Proving the ground-state spin of a seven-site cluster with 12 bonds as the repulsion varies

The seven sites have one orbital each, and the 12 bonds are 1–2–…–7, 1–4, 1–6, 2–5, 2–6, 3–5 and 3–6. The Hamiltonian is H = −Σ tᵢⱼhᵢⱼ + U Σ nᵢ↑nᵢ↓, where hᵢⱼ = Σσ (c†ᵢσ cⱼσ + h.c.) hops along a bond. The hopping tᵢⱼ is −1.5 on 3–6 and 5–6, and −1 on the other bonds.

E(S) is the finite model's lowest energy with six electrons and total spin S. Which spin is lowest at each point of 2 ≤ U ≤ 8?

Lower bounds are rounded down, intervals where the spin is proved are rounded inwards, and those that contain a crossing outwards. Percentages come from the printed intervals.

The one-electron levels are −2.824, −1.322, −1, 0, 0.306, 0.622 and 4.218, so six free electrons close a shell below a gap of 1.000. Values on a grid prove nothing in between, but each E is a minimum of functions linear in U, and so is concave. It therefore lies above the chord through any two lower bounds, between their points, and below the straight line ⟨H(U)⟩ of any one trial state, whose slope is that state's number of doubly occupied sites. The lower bounds below come from verified Cholesky factorizations (the numbers of multiplets are 490 for S = 0 and 588 for S = 1; 0.9 s in all), and the lines from the lowest state at each point, rounded upwards.

U | E(0) ≥ | line above E(0) | E(1) ≥ | line above E(1) | other spins ≥
2 | −7.7101 | −9.8135 + 1.0518U | −7.3283 | −8.8799 + 0.7759U | −6.4594
3.5 | −6.3921 | −8.8888 + 0.7134U | −6.3778 | −8.1281 + 0.5002U | −5.8201
3.6 | −6.3408 | −8.112 + 0.4921U | −6.3286 | −8.0688 + 0.4835U | −5.7850
4 | −6.1547 | −7.9129 + 0.4396U | −6.1482 | −7.8289 + 0.4203U | −5.6535
4.2 | −6.0692 | −7.8154 + 0.4158U | −6.0670 | −7.7143 + 0.3923U | −5.5927
4.5 | −5.9495 | −7.6724 + 0.3829U | −5.9549 | −7.5552 + 0.3557U | −5.5072
5 | −5.7704 | −7.4431 + 0.3346U | −5.7901 | −7.3196 + 0.306U | −5.3788
6 | −5.4764 | −7.02 + 0.2573U | −5.5231 | −6.9176 + 0.2325U | −5.1677
8 | −5.0727 | −6.3227 + 0.1563U | −5.1573 | −6.3008 + 0.143U | −4.8772

The lines above E(1) from U = 6 and 8 meet at U ≈ 6.8916, at a height of −5.3153. The nearest rival chord, under E(0), is at −5.2964 there and clears both ends too, so S = 1 on that whole interval. Between U = 4.2 and 4.5, the chord under E(1) minus the line −7.8154 + 0.4158U above E(0) goes from 0.00204 to −0.0106, which gives S = 0 from 4.2 up to 4.24. Between U = 4.5 and 4.2, the chord under E(0) minus the line −7.5552 + 0.3557U above E(1) goes from 0.00505 to −0.00794, which gives S = 1 from 4.5 down to 4.39. The points were chosen one at a time, each near the middle of a stretch that was still open, skipping any where the two lowest E(S) nearly tie numerically at both ends. Using every interval's chords and the lines from its two ends, they decide this much:

point added | proved | share of the range left open
2 and 8 | S = 0 on (2, 2.55); S = 1 on (7.72, 8) | 86%
4 | S = 0 on (2, 2.82) and (3.96, 4.03); S = 1 on (7.35, 8) | 74%
6 | S = 0 on (2, 2.82) and (3.96, 4.04); S = 1 on (5.57, 8) | 45%
5 | S = 0 on (2, 2.82) and (3.96, 4.07); S = 1 on (4.76, 8) | 31%
3.5 | S = 0 on (2, 3.55) and (3.68, 4.07); S = 1 on (4.76, 8) | 14%
4.5 | S = 0 on (2, 3.55) and (3.68, 4.11); S = 1 on (4.41, 8) | 7.2%
4.2 | S = 0 on (2, 3.55) and (3.68, 4.24); S = 1 on (4.39, 8) | 4.7%
3.6 | S = 0 on (2, 4.24); S = 1 on (4.39, 8) | 2.5%

The singlet and the triplet cross somewhere in 4.24 ≤ U ≤ 4.39. At U = 4.2 their lines' slopes are 0.4158 and 0.3923, so raising U favours the triplet.